The Neumann gap of a polyomino of 20 squares

· · A B · ·
· · C D E F
· G H I J ·
· K L M N O
P Q R S T ·

With ∂ψ/∂n = 0 on the boundary of these 20 unit squares, the continuum −∇² has λ₁ = 0. Bound λ₂. Where is its eigenfunction steepest?

Bounds are rounded outwards (lower ones down, upper ones up). Widths come from the printed bounds.

Let m be the mean of ψ on a square. Over adjacent pairs, Σ(m − m′)² ≤ ∫|∇ψ|², and the variance within the squares is at most ∫|∇ψ|²/π². Adding the variances between and within them gives 1/λ₂ ≤ 1/a + 1/π², where a is the gap of the squares' graph Laplacian.

Dropping AC, CH, EJ, KL, LM, MN, QR, RS and ST leaves a tree. Join every pair of squares by its path. By Cauchy–Schwarz, 20/a is at most the largest total length of the paths through one link.

link | smaller side | sizes | each side's summed distances to it | total length
HI | GHKLPQR | 7, 13 | 13, 25 | 7×13 + 13×13 + 7×25 = 435
DI | ABCDEF | 6, 14 | 7, 32 | 6×14 + 14×7 + 6×32 = 374
GH | GKPQ | 4, 16 | 6, 41 | 4×16 + 16×6 + 4×41 = 324
IJ | JNOT | 4, 16 | 5, 36 | 4×16 + 16×5 + 4×36 = 288
GK | KPQ | 3, 17 | 3, 57 | 3×17 + 17×3 + 3×57 = 273
JN | NOT | 3, 17 | 2, 52 | 3×17 + 17×2 + 3×52 = 241
KQ | PQ | 2, 18 | 1, 74 | 2×18 + 18×1 + 2×74 = 202
BD | AB | 2, 18 | 1, 50 | 2×18 + 18×1 + 2×50 = 154
DE | EF | 2, 18 | 1, 50 | 2×18 + 18×1 + 2×50 = 154
HL | LR | 2, 18 | 1, 48 | 2×18 + 18×1 + 2×48 = 150
IM | MS | 2, 18 | 1, 42 | 2×18 + 18×1 + 2×42 = 138
PQ | P | 1, 19 | 0, 92 | 19 + 92 = 111
NO | O | 1, 19 | 0, 70 | 19 + 70 = 89
NT | T | 1, 19 | 0, 70 | 19 + 70 = 89
AB | A | 1, 19 | 0, 68 | 19 + 68 = 87
EF | F | 1, 19 | 0, 68 | 19 + 68 = 87
LR | R | 1, 19 | 0, 66 | 19 + 66 = 85
MS | S | 1, 19 | 0, 60 | 19 + 60 = 79
CD | C | 1, 19 | 0, 52 | 19 + 52 = 71

So a ≥ 4/87 and λ₂ ≥ 0.0457. The full Laplacian has the diagonal (2, 2, 3, 4, 3, 1, 2, 4, 4, 3, 3, 4, 4, 4, 1, 1, 3, 3, 3, 2). With 0.288 taken off it, the pivots are 1.71, 1.13, 1.83, 1.56, 2.07, 0.229, 1.71, 1.71, 0.028, −302, 2.11, 3.15, 3.67, 3.51, 0.427, 0.712, 0.739, 0.521, 0.382, 0.013. Only J's is negative, so a > 0.288 and λ₂ ≥ 0.279. From above, try a bilinear ψ with these corner values:

  ·   · −14 −14 −14   ·   ·
  ·   · −11 −11 −13 −15 −17
  ·   7   0  −5  −9 −13 −17
  ·   9   7   2  −3  −4  −2
 24  18  13   7   2  −1  −3
 23  21  15   9   4   2   ·

Summed from A to T, ∫|∇ψ|² = (54 + 34 + 496 + 208 + 112 + 64 + 268 + 444 + 376 + 384 + 420 + 364 + 300 + 124 + 22 + 118 + 220 + 240 + 174 + 76)/6 = 2249/3, ∫ψ² = (5652 + 6100 + 1882 + 3352 + 5680 + 8680 + 1318 + 258 + 694 + 2082 + 5178 + 2074 + 294 + 142 + 232 + 16696 + 10210 + 4476 + 1176 + 148)/36 = 19081/9 and ∫ψ = −1/2. Without its mean, ψ gives λ₂ ≤ 0.354. On triangles of diameter h, Crouzeix–Raviart elements with Liu's correction, and conforming linear ones, give these lower and upper bounds:

h | edges | lower | upper | width/upper | time
1 | 132 | 0.305 | 0.353 | 14% | 10 ms
1/2 | 504 | 0.317 | 0.336 | 5.7% | 20 ms
1/4 | 1968 | 0.3227 | 0.3294 | 2.0% | 60 ms
1/8 | 7776 | 0.3247 | 0.3273 | 0.79% | 0.4 s (also bounding λ₃ to λ₆)

As the last mesh also gives λ₃ ≥ 0.477, the level is simple. An accurate trial state spends these percentages of its kinetic energy in each square, uncertified:

 ·  ·  1  1  ·  ·
 ·  ·  9  4  4  2
 ·  6 12  8  8  ·
 ·  8  8  6  4 <1
 3  7  5  3  1  ·

C, H and I take 29% of it, on 15% of the area.